Thermal magnetization of the spin-½ XY ferromagnet in a field on the pyrochlore lattice at T = 6

The infinite pyrochlore lattice has sites A, B, C and D in each cell (x,y,z). The bonds are A–B, A–B(−1,0,0), A–C, A–C(0,−1,0), A–D, A–D(0,0,−1), B–C, B–C(1,−1,0), B–D, B–D(1,0,−1), C–D, C–D(0,1,−1) and their translates, where a bare letter means cell 0. Each site has Pauli matrices X, Y, Z, and H is the sum of −XᵢXⱼ − YᵢYⱼ over bonds and −3 Zᵢ over sites. Bound ⟨Z₁⟩, where spin 1 is on A, in any equilibrium state at temperature T = 6 that has all of H's symmetries.

Bounds are rounded outwards (lower ones down, upper ones up), unless marked "about". Gaps come from the printed numbers.

In equilibrium no local operator a can lower the free energy, which gives the energy–entropy balance ⟨a†[H,a]⟩/T ≥ ⟨a†a⟩ ln(⟨a†a⟩/⟨aa†⟩). The right side is convex, and so at least its tangent (1 + t)⟨a†a⟩ − c⟨aa†⟩ whenever c ≥ eᵗ.

Number the nearby sites 2 = B, 3 = B(−1,0,0), 4 = C, 5 = C(0,−1,0), 6 = D, 7 = D(0,0,−1), 8 = A(1,0,0), 9 = C(1,−1,0), 10 = D(1,0,−1). Then [H, X₁] = 2iZ₁Y₂ + 2iZ₁Y₃ + 2iZ₁Y₄ + 2iZ₁Y₅ + 2iZ₁Y₆ + 2iZ₁Y₇ − 6iY₁ and [H, Z₁] = 2iY₁X₂ − 2iX₁Y₂ + 2iY₁X₃ − 2iX₁Y₃ + 2iY₁X₄ − 2iX₁Y₄ + 2iY₁X₅ − 2iX₁Y₅ + 2iY₁X₆ − 2iX₁Y₆ + 2iY₁X₇ − 2iX₁Y₇, and so on. Symmetry, with complex conjugation, reduces the averages needed below to m₁ = ⟨Z₁⟩, m₂ = ⟨X₁X₂⟩, m₃ = ⟨Z₁Z₂⟩, m₄ = ⟨Z₁X₂X₃⟩, m₅ = ⟨Z₁X₂X₅⟩, m₆ = ⟨X₂X₃⟩, m₇ = ⟨X₂X₅⟩, m₈ = ⟨X₁X₂Z₃⟩, m₉ = ⟨X₁X₂Z₅⟩ and m₁₀ = ⟨X₁X₂Z₄⟩. Each inequality is scaled to whole numbers.

For a lower bound:
a = Z₂ + X₁X₂ + Y₁Y₂ + Z₁Z₂ has ⟨a†a⟩ = 4 + 2m₁ − 4m₂ − 2m₃, ⟨aa†⟩ = 4 + 2m₁ − 4m₂ − 2m₃ and ⟨a†[H,a]⟩ = 72m₂ − 8m₄ − 16m₅ − 16m₆ − 32m₇ + 8m₈ + 16m₉, and with t = 0, c = 1 gives 9m₂ − m₄ − 2m₅ − 2m₆ − 4m₇ + m₈ + 2m₉ ≥ 0.
a = X₂ + iY₂ + X₁ + iY₁ has ⟨a†a⟩ = 4 − 4m₁ + 4m₂, ⟨aa†⟩ = 4 + 4m₁ + 4m₂ and ⟨a†[H,a]⟩ = −24 + 32m₁ + 24m₂ − 8m₃ + 8m₄ + 16m₅ + 16m₁₀, and with t = 0, c = 1 gives −3 + 10m₁ + 3m₂ − m₃ + m₄ + 2m₅ + 2m₁₀ ≥ 0.
a = X₂ + iY₂ + X₁Z₂ + iY₁Z₂ has ⟨a†a⟩ = 4 − 4m₁ + 4m₂, ⟨aa†⟩ = 4 + 4m₁ − 4m₂ and ⟨a†[H,a]⟩ = −16 + 16m₁ + 80m₂ + 8m₆ + 16m₇ − 8m₈ − 16m₉ − 16m₁₀, and with t = 1, c = 11/4 gives 1 + 65m₁ − 17m₂ + 4m₆ + 8m₇ − 4m₈ − 8m₉ − 8m₁₀ ≥ 0.
a = X₂ + iY₂ + X₁Z₂ + iZ₁Y₂ has ⟨a†a⟩ = 4 + 2m₂ − 2m₃, ⟨aa†⟩ = 4 + 4m₁ − 2m₂ + 2m₃ and ⟨a†[H,a]⟩ = −8 + 12m₁ + 76m₂ + 12m₃ − 4m₄ − 8m₅ + 4m₆ + 8m₇ + 4m₈ + 8m₉, and with t = 1, c = 11/4 gives 10 + 78m₁ + 19m₂ + 69m₃ − 4m₄ − 8m₅ + 4m₆ + 8m₇ + 4m₈ + 8m₉ ≥ 0.
a = Z₂ + iX₁Y₂ − iY₁X₂ − Z₁ has ⟨a†a⟩ = 4 + 8m₂ − 4m₃, ⟨aa†⟩ = 4 − 8m₂ − 4m₃ and ⟨a†[H,a]⟩ = 16 + 144m₂ − 16m₃ + 16m₆ + 32m₇, and with t = 2, c = 15/2 gives 31 − 90m₂ − 31m₃ + 4m₆ + 8m₇ ≥ 0.
Added with weights 31, 42, 10, 2, 3, these make −3 + 1226m₁ + 3m₂ + 3m₃ + 3m₄ + 6m₅ − 2m₆ − 4m₇ − m₈ − 2m₉ + 4m₁₀ ≥ 0. As no m exceeds 1 in size, m₁ ≥ −25/1226, about −0.020.

For an upper bound:
a = X₂ − iY₂ + X₁ − iY₁ has ⟨a†a⟩ = 4 + 4m₁ + 4m₂, ⟨aa†⟩ = 4 − 4m₁ + 4m₂ and ⟨a†[H,a]⟩ = 24 + 16m₁ + 72m₂ − 8m₃ − 8m₄ − 16m₅ − 16m₁₀, and with t = 1, c = 11/4 gives 21 − 49m₁ + 45m₂ − 4m₃ − 4m₄ − 8m₅ − 8m₁₀ ≥ 0.
a = X₂ − iY₂ − X₁ + iY₁ has ⟨a†a⟩ = 4 + 4m₁ − 4m₂, ⟨aa†⟩ = 4 − 4m₁ − 4m₂ and ⟨a†[H,a]⟩ = 24 + 32m₁ + 24m₂ + 8m₃ + 8m₄ + 16m₅ + 16m₁₀, and with t = 2, c = 15/2 gives 33 − 55m₁ − 21m₂ + 2m₃ + 2m₄ + 4m₅ + 4m₁₀ ≥ 0.
Added with weights 1, 2, these make 87 − 159m₁ + 3m₂ ≥ 0. As no m exceeds 1 in size, m₁ ≤ 30/53, about 0.566.

Imposing this for every a on k connected sites, at 12 equally spaced t up to ±1.375, with stationarity and positive density matrices on k + 1 sites, is a semidefinite program. Gaps are relative to the last interval's midpoint, 0.357.
k | shapes of k sites | unknown averages | m₁ ≥ | m₁ ≤ | gap | time
1 | 1 | 3 | −0.186 | 0.625 | 227% | 0.09 s
2 | 1 | 15 | 0.104 | 0.571 | 131% | 0.2 s
3 | 3 | 111 | 0.181 | 0.532 | 98% | 5 s
The short upper bound above beats the row k = 2, whose grid lacks its t = 1 and 2.

At k = 3, the range is [−1.000, 1.000] without the balance inequalities, [0.122, 0.768] with only the negative t, [0.178, 0.532] with only the positive t, and [0.179, 0.569] with four t up to ±1.125. Leaving out stationarity changes neither end by as much as 0.001. At other temperatures, with the t spaced to suit, it is [0.112, 0.133] at T = 24, [0.183, 0.278] at T = 12, [0.118, 0.749] at T = 3 and [0.126, 0.876] at T = 3/2.